A spin-1 Coulomb problem with Rashba coupling, in a Zeeman field

In effective atomic units, H = ½p² + 1.5(S_xp_y − S_yp_x) − 0.2S_z − 1/r, with spin-1 matrices S. Enclose E, the lowest level with J_z = L_z + S_z = 2 and odd parity in z, in the 3D continuum.

Bounds, including intermediate ones, are rounded outwards (lower ones down, upper ones up). Gaps and percentages come from the printed numbers.

Without the attraction, H₀ has the lowest band ½p² − √((1.5p_y)² + (1.5p_x)² + 0.2²). At its minimum the spin makes an angle with the field whose cosine is 4/45, and the energy is E₀ = −1.5²/2 − 0.2²/4.5 ≈ −1.13389.

Absorbing the coupling into a matrix gauge field costs at most (2.25 + 2.25)/2, so the diamagnetic inequality in z > 0 gives E ≥ −0.125 − 2.25 − 0.2 = −2.575. Giving 0.09p² to the attraction puts its lowest level in this sector, n = 3, at −(1/18)/0.18. Then the band of H₀ − 0.09p² starts at −1.5²/1.64 − 0.82·0.2²/4.5 ≥ −1.3793. Together, E ≥ −1.6880. From above, the trial function r² e^(−λr) with nℓ, m, spin = 3d, 1, +1 has ⟨H⟩ = 0.5λ² − (1/3)λ − 0.2, and λ = 0.33 gives E ≤ −0.2555.

To prove E ≥ ε, show that H − ε has no negative eigenvalue. For a share t of the kinetic energy, write H − ε = [t(p² + λ²)/2 − 1/r] + W. The bracket is diagonal in the Sturmians, which are Coulomb functions with the common exponent λ and ⟨1/r⟩ = 1. Its entries are tλn − 1, with n = radial nodes + ℓ + 1, so only the first few are negative. If W ≥ 0, then W ≥ WP(PWP)⁻¹PW for any projector P (Aronszajn), and with P on a few Sturmians that leaves a finite matrix. For one function φ, with w = ⟨s, Wφ⟩ on each Sturmian s, the determinant changes sign, so that one negative eigenvalue is lifted, if ⟨φ, Wφ⟩ + Σw²/(tλn − 1) < 0. Sturmians left out of a table have w = 0.

Take t = 0.15, λ = 1.8 and ε = −1.58. Then the band of H₀ − 0.075p² starts at −1.5²/1.7 − 0.85·0.2²/4.5 ≥ −1.33109. That is at least ε + tλ²/2 = −1.337, so W ≥ 0. For the single Sturmian φ with nℓ, m, spin = 3d, 1, +1,
  Wφ = [4.59/r − 0.04 + 1.5(S_xp_y − S_yp_x) − 0.2S_z]φ.
The table has each operator's element between s and φ at λ = 1. By scaling, w is their sum with the weights −0.04/1.8 ≈ −0.022222, 1.5 and −0.2/1.8 ≈ −0.11111, plus 4.59 for s = φ.
s (nℓ, m, spin) | overlap | S_xp_y − S_yp_x | S_z | w | tλn − 1 | w²/(tλn − 1)
3d, 1, +1 | 3 | 0 | 3 | 4.190 | −0.19 | −92.40
4d, 1, +1 | −√6/2 | 0 | −√6/2 | 0.1633 | 0.08 | 0.3333
4f, 2, 0 | 0 | −√3 | 0 | −2.598 | 0.08 | 84.37
The last column and ⟨φ, Wφ⟩ = 4.190 add up to −3.5 < 0. That lifts the bracket's only negative entry, so E ≥ −1.58.

Now P takes all Sturmians with n ≤ N. The upper bound is Rayleigh–Ritz's in the same shells, with its own λ, and both are checked in interval arithmetic.
N | functions | λ | t | lower | upper | gap/binding | seconds, given λ
3 | 1 | 1.8 | 0.15 | −1.58 | −0.2 | 8.6 | 0.009
4 | 3 | 1.7 | 0.14 | −1.52 | −0.65 | 5.4 | 0.009
5 | 7 | 1.7 | 0.12 | −1.46 | −1.02 | 2.7 | 0.01
7 | 19 | 1.7 | 0.092 | −1.388 | −1.199 | 1.2 | 0.01
9 | 37 | 1.7 | 0.078 | −1.345 | −1.258 | 0.54 | 0.01
12 | 75 | 1.7 | 0.066 | −1.313 | −1.2857 | 0.17 | 0.02
16 | 147 | 1.5 | 0.07 | −1.2971 | −1.2936 | 0.022 | 0.03
22 | 300 | 1.5 | 0.069 | −1.294961 | −1.294849 | 7.0e-4 | 0.1
30 | 588 | 1.5 | 0.069 | −1.29489851 | −1.29489766 | 5.3e-6 | 0.4
With E₀ = −2041/1800, the binding energy obeys 0.16100877 ≤ E₀ − E ≤ 0.16100963, and relative gaps use its lower end. The earlier lower bounds fall short of the best upper one by 795% (diamagnetic inequality), 244% (shared kinetic energy) and 177% (one-function projection).

Perturbation theory from −1/18 adds −0.2 at first order, and −2.25 (ℓ = 3) at second order. Its total, −2.51, is below the best lower bound by 755% of the binding energy.

Keeping only the lowest angular momenta, at N = 22 and the same λ, with t searched afresh:
max ℓ | its weight in ψ at N = 30 (uncertified) | lower | upper
2 | 0.0779 | −1.59 | −0.2
3 | 0.1744 | −1.53 | −0.67
4 | 0.1875 | −1.46 | −1.06
5 | 0.1597 | −1.43 | −1.15
6 | 0.1302 | −1.383 | −1.217

The best Ritz function's moments (uncertified), with the first trial's in brackets, are ⟨1/r⟩ ≈ 0.271 (0.110), ⟨r⟩ ≈ 4.37 (10.6), ⟨S_xp_y − S_yp_x⟩ ≈ −1.52 (0) and ⟨S_z⟩ ≈ 0.101 (1.00).

Other levels, bounded the same way:
sector | level | lower | upper | level − E ≥ | ≤
J_z = 1, even in z | 1 | −1.82547 | −1.82546 | −0.53058 | −0.53056
J_z = 0, even in z | 1 | −1.97151 | −1.97150 | −0.67662 | −0.67660
J_z = 2, even in z | 1 | −1.52554 | −1.52551 | −0.23065 | −0.23061

Varying the Zeeman field:
Zeeman field | E₀ | binding at least | at most
0 | −1.125 | 0.15862 | 0.15866
0.1 | −2029/1800 | 0.15980 | 0.15983
0.2 | −2041/1800 | 0.16100 | 0.16101
0.4 | −2089/1800 | 0.16346 | 0.16348
0.8 | −2281/1800 | 0.16870 | 0.16872